Free energy of a lattice gas with plaquette interactions

Each site of the infinite square lattice is empty (0) or occupied (1). Every 2×2 block has Boltzmann weight 2 with no particle, just a diagonal pair or four particles; 1 with one particle or three particles; and is otherwise forbidden. Bound κ = lim Z^(1/N), where Z sums these weights on a rectangle of N sites with free boundaries. The free energy per site is −kT ln κ.

Bounds are rounded outwards (lower ones down, upper ones up), and the gaps between them come from the printed numbers.

Let λₙ and μₙ be the growth factors of Z per row on an open strip and on a cylinder, with rows of n sites. Building Z column by column instead uses a matrix S that is symmetric, because the weights are mirror symmetric. Rayleigh's principle for S, with half of a strip as trial vector, gives κ^(n−m) ≥ λₙ/λₘ for odd m < n, and tr Sⁿ gives κⁿ ≤ μₙ for even n (Calkin–Wilf).

Each growth factor is the top eigenvalue of a transfer matrix T. Rows equivalent under spatial symmetry or exchanging 0 with 1 form one class. Entry (i, j) sums the weights of all rows of class j that can follow one of class i. Rows that are forbidden, or that nothing can follow, are left out.

Strip of 1, on 0 alone: λ₁ = 2.
Strip of 2, on 00, 01: T = [2 2; 2 2], so λ₂ = 4.
Cylinder of 2, joined both ways round, on 00, 01: T = [4 2; 2 4], so μ₂ = 6.
Strip of 3, on 000, 001, 010: T = [4 4 2; 2 2 2; 2 4 4] has the characteristic factor x² − 8x − 4, so λ₃ = 4 + 2√5 ≈ 8.4721.
Cylinder of 3, on 000, 001: T = [8 6; 2 4], so μ₃ = 10.
Strip of 4, on 0000, 0001, 0010, 0011, 0101, 0110: T = [8 8 4 0 2 2; 4 2 6 2 2 0; 2 6 2 0 4 2; 0 4 0 0 2 2; 2 4 8 2 8 0; 2 0 4 2 0 0] has the characteristic factor x² − 20x + 32, so λ₄ = 10 + 2√17 ≈ 18.246.
Cylinder of 4, on 0000, 0001, 0011, 0101: T = [16 16 0 2; 4 10 0 4; 0 0 2 0; 2 16 0 16], so μ₄ = 26.
Strip of 5, on 00000, 00001, 00010, 00011, 00100, 00101, 00110, 01001, 01010, 01110: T = [16 16 8 0 4 4 0 4 2 4; 8 4 10 4 2 2 2 4 2 0; 4 10 2 2 4 10 0 2 4 4; 0 4 2 4 0 4 2 2 2 2; 4 4 8 0 0 0 0 4 4 2; 2 2 10 4 0 4 2 4 8 2; 0 2 0 2 0 2 2 2 0 0; 2 4 2 2 2 4 2 4 0 0; 2 4 8 4 4 16 0 0 16 4; 4 0 8 4 2 4 0 0 4 0] maps (45, 26, 29, 12, 20, 26, 4, 12, 45, 20) to (1770, 1040, 1146, 476, 784, 1040, 160, 476, 1770, 784), so 784/20 ≤ λ₅ ≤ 160/4. Numerically, λ₅ ≈ 39.561.
Cylinder of 6, on 000000, 000001, 000011, 000101, 000111, 001001, 001011, 010101: T = [64 96 0 24 0 12 0 2; 16 44 0 26 4 8 0 4; 0 0 12 0 0 0 10 0; 4 26 0 44 8 4 0 16; 0 8 0 16 8 2 0 4; 4 16 0 8 2 8 0 0; 0 0 10 0 0 0 12 0; 2 24 0 96 12 0 0 64] has the characteristic factor x² − 124x + 516, so μ₆ = 62 + 16√13 ≈ 119.69.

Each eigenvalue lies between a Rayleigh quotient and the largest ratio (Tv)ᵢ/vᵢ of a positive vector (Collatz–Wielandt), and what follows uses those enclosures unrounded, or the exact values. The table skips some odd n, takes the best m, and gives the least gap so far in ln κ over the estimated entropy, Δ ≈ 0.33 per site.
n | m | κ ≥ | κ ≤ | gap/Δ | time
2 | 1 | 2.0000 | 2.4495 | 61% | <0.01 s
3 | 1 | 2.0581 | – | 53% | <0.01 s
4 | 3 | 2.1536 | 2.2582 | 14% | <0.01 s
5 | 3 | 2.1609 | – | 13% | <0.01 s
6 | 5 | 2.1753 | 2.2200 | 6.2% | <0.01 s
8 | 7 | 2.1817 | 2.2063 | 3.4% | <0.01 s
10 | 9 | 2.1843 | 2.1999 | 2.2% | <0.01 s
12 | 11 | 2.1857 | 2.1965 | 1.5% | 0.03 s
14 | 13 | 2.1865 | 2.1943 | 1.1% | 0.1 s
16 | 15 | 2.1870 | 2.1930 | 0.83% | 0.7 s

Parity matters here: μ₃^(1/3) = 2.154 is below κ.

Altogether 0.7825 ≤ ln κ ≤ 0.7853. With all weights raised to the powers 1 ∓ 0.2, μ₁₆ gives κ ≤ 2.0103 and κ ≤ 2.4212. As ln κ is convex in that power, chords to κ ≥ 2.1870 bound its slope, the mean log weight per site: 0.421 ≤ ⟨ln w⟩ ≤ 0.509. So the entropy has 0.273 ≤ ln κ − ⟨ln w⟩ ≤ 0.365.